Anisotropic three-photon Rabi model with a Kerr term: which of two sectors lies lower

A doublet (σz = ±1, σ₊ = σ₋† = |↑⟩⟨↓|) couples to an untruncated oscillator a. In units of a's quantum,
H = a†a + 0.1σz + 0.5a†²a² + 0.15(a³σ₊ + a†³σ₋) + 0.3(a†³σ₊ + a³σ₋).
E₁ is the lowest energy among the states that H connects to |0,↓⟩ (no quanta), and E₂ the same for |0,↑⟩. Enclose E₂ − E₁.

Bounds are rounded outwards (lower ones down, upper ones up), and pivots are rounded down. Gaps come from the printed numbers.

First sector. a³σ₊ annihilates |0,↓⟩, and a†³σ₊ and a†³σ₋ alternately generate |0,↓⟩, |3,↑⟩, |6,↓⟩, |9,↑⟩, |12,↓⟩, …. In this chain d(n) = ⟨n|H|n⟩ and β(n) = ⟨n−1|H|n⟩², counting sites from 0.
|6j,↓⟩: d(2j) = 6j − 0.1 + 0.5(6j)(6j−1) = 18j² + 3j − 0.1, β(2j) = 0.0225(6j)(6j−1)(6j−2).
|6j+3,↑⟩: d(2j+1) = (6j+3) + 0.1 + 0.5(6j+3)(6j+2) = 18j² + 21j + 6.1, β(2j+1) = 0.09(6j+3)(6j+2)(6j+1).
Thus d = −0.1, 6.1, 20.9, 45.1, 77.9, 120.1, 170.9, 231.1, … and β = 0, 0.54, 2.7, 45.36, 29.7, 245.7, 110.16, 718.2, ….

Second sector. a³σ₋ annihilates |0,↑⟩, and a†³σ₋ and a†³σ₊ alternately generate |0,↑⟩, |3,↓⟩, |6,↑⟩, |9,↓⟩, |12,↑⟩, ….
|6j,↑⟩: d(2j) = 6j + 0.1 + 0.5(6j)(6j−1) = 18j² + 3j + 0.1, β(2j) = 0.09(6j)(6j−1)(6j−2).
|6j+3,↓⟩: d(2j+1) = (6j+3) − 0.1 + 0.5(6j+3)(6j+2) = 18j² + 21j + 5.9, β(2j+1) = 0.0225(6j+3)(6j+2)(6j+1).
Thus d = 0.1, 5.9, 21.1, 44.9, 78.1, 119.9, 171.1, 230.9, … and β = 0, 0.135, 10.8, 11.34, 118.8, 61.425, 440.64, 179.55, ….

In the first sector, ψ = (100, −12, 1) has Σψ² = 10145 and Σdψ² = −1000 + 878.4 + 20.9 = −100.7, and the links subtract 2(1200√0.54 + 12√2.7) ≥ 1803, so ⟨H⟩ ≤ (−100.7 − 1803)/10145 ≤ −0.187. For any weight q > 0, a link can lower the energy by at most qψ(n)² + (β/q)ψ(n−1)², by a completed square. So H ≥ diag R, with R(n) = d(n) − q(n) − β(n+1)/q(n+1) and q(0) = 0. In the second sector, q(2j) = 0.5(6j)(6j−1) and q(2j+1) = 0.5(6j+3)(6j+2) give
R(2j) = 18j² + 3j + 0.1 − 0.5(6j)(6j−1) − 0.045(6j+1) = 5.73j + 0.055,
R(2j+1) = 18j² + 21j + 5.9 − 0.5(6j+3)(6j+2) − 0.18(6j+4) = 4.92j + 2.18.
Beyond site 3, R(n) ≥ R(4) = 11.515 ≥ x = 0.073, so there the pivots of H − x, eliminated inwards by p(n) = d(n) − x − β(n+1)/p(n+1), are at least q(n). From q(4) = 66, rounding down:
p(3): 44.827 − 118.8/66 → 43.027
p(2): 21.027 − 11.34/43.027 → 20.763
p(1): 5.827 − 10.8/20.763 → 5.306
p(0): 0.027 − 0.135/5.306 → 0.001
All are positive, so E₂ ≥ 0.073 > −0.187 ≥ E₁.

Conversely, for E₂, ψ = (100, −7, 1) has Σψ² = 10050 and Σdψ² = 1000 + 289.1 + 21.1 = 1310.2, and the links subtract 2(700√0.135 + 7√10.8) ≥ 560, so ⟨H⟩ ≤ (1310.2 − 560)/10050 ≤ 0.075. For E₁, q(2j) = 0.5(6j)(6j−1) and q(2j+1) = 0.5(6j+3)(6j+2) give
R(2j) = 18j² + 3j − 0.1 − 0.5(6j)(6j−1) − 0.18(6j+1) = 4.92j − 0.28,
R(2j+1) = 18j² + 21j + 6.1 − 0.5(6j+3)(6j+2) − 0.045(6j+4) = 5.73j + 2.92.
Beyond site 3, R(n) ≥ R(4) = 9.56 ≥ x = −0.189, and from q(4) = 66:
p(3): 45.289 − 29.7/66 → 44.839
p(2): 21.089 − 45.36/44.839 → 20.077
p(1): 6.289 − 2.7/20.077 → 6.154
p(0): 0.089 − 0.54/6.154 → 0.001
Hence 0.26 ≤ E₂ − E₁ ≤ 0.075 + 0.189 = 0.264.

With more digits, and the two gaps' sum relative to the splitting of about 0.262:
last site kept | E₁ | E₂ | both gaps/splitting | decided | time
1 | [−0.1885, −0.1859] | [0.0735, 0.0769] | 0.023 | yes | 10 ms
2 | [−0.18779, −0.18766] | [0.074547, 0.074585] | 6.4e-4 | yes | 10 ms
3 | [−0.18775822, −0.18775726] | [0.0745535, 0.0745549] | 9.0e-6 | yes | 10 ms
So 0.2623107 ≤ E₂ − E₁ ≤ 0.2623132 from the last row, against 0.2 without the coupling. The last row's upper states have ⟨a†a⟩ ≈ 0.0428 and ⟨σz⟩ ≈ −0.972, against ⟨a†a⟩ ≈ 0.0150 and ⟨σz⟩ ≈ 0.990 (uncertified).

With the couplings scaled by λ:
λ | E₂ − E₁
0.25 | [0.203, 0.204]
0.5 | [0.215, 0.216]
0.75 | [0.235, 0.236]
1 | [0.262, 0.263]
1.25 | [0.295, 0.296]
1.5 | [0.334, 0.335]
2 | [0.420, 0.421]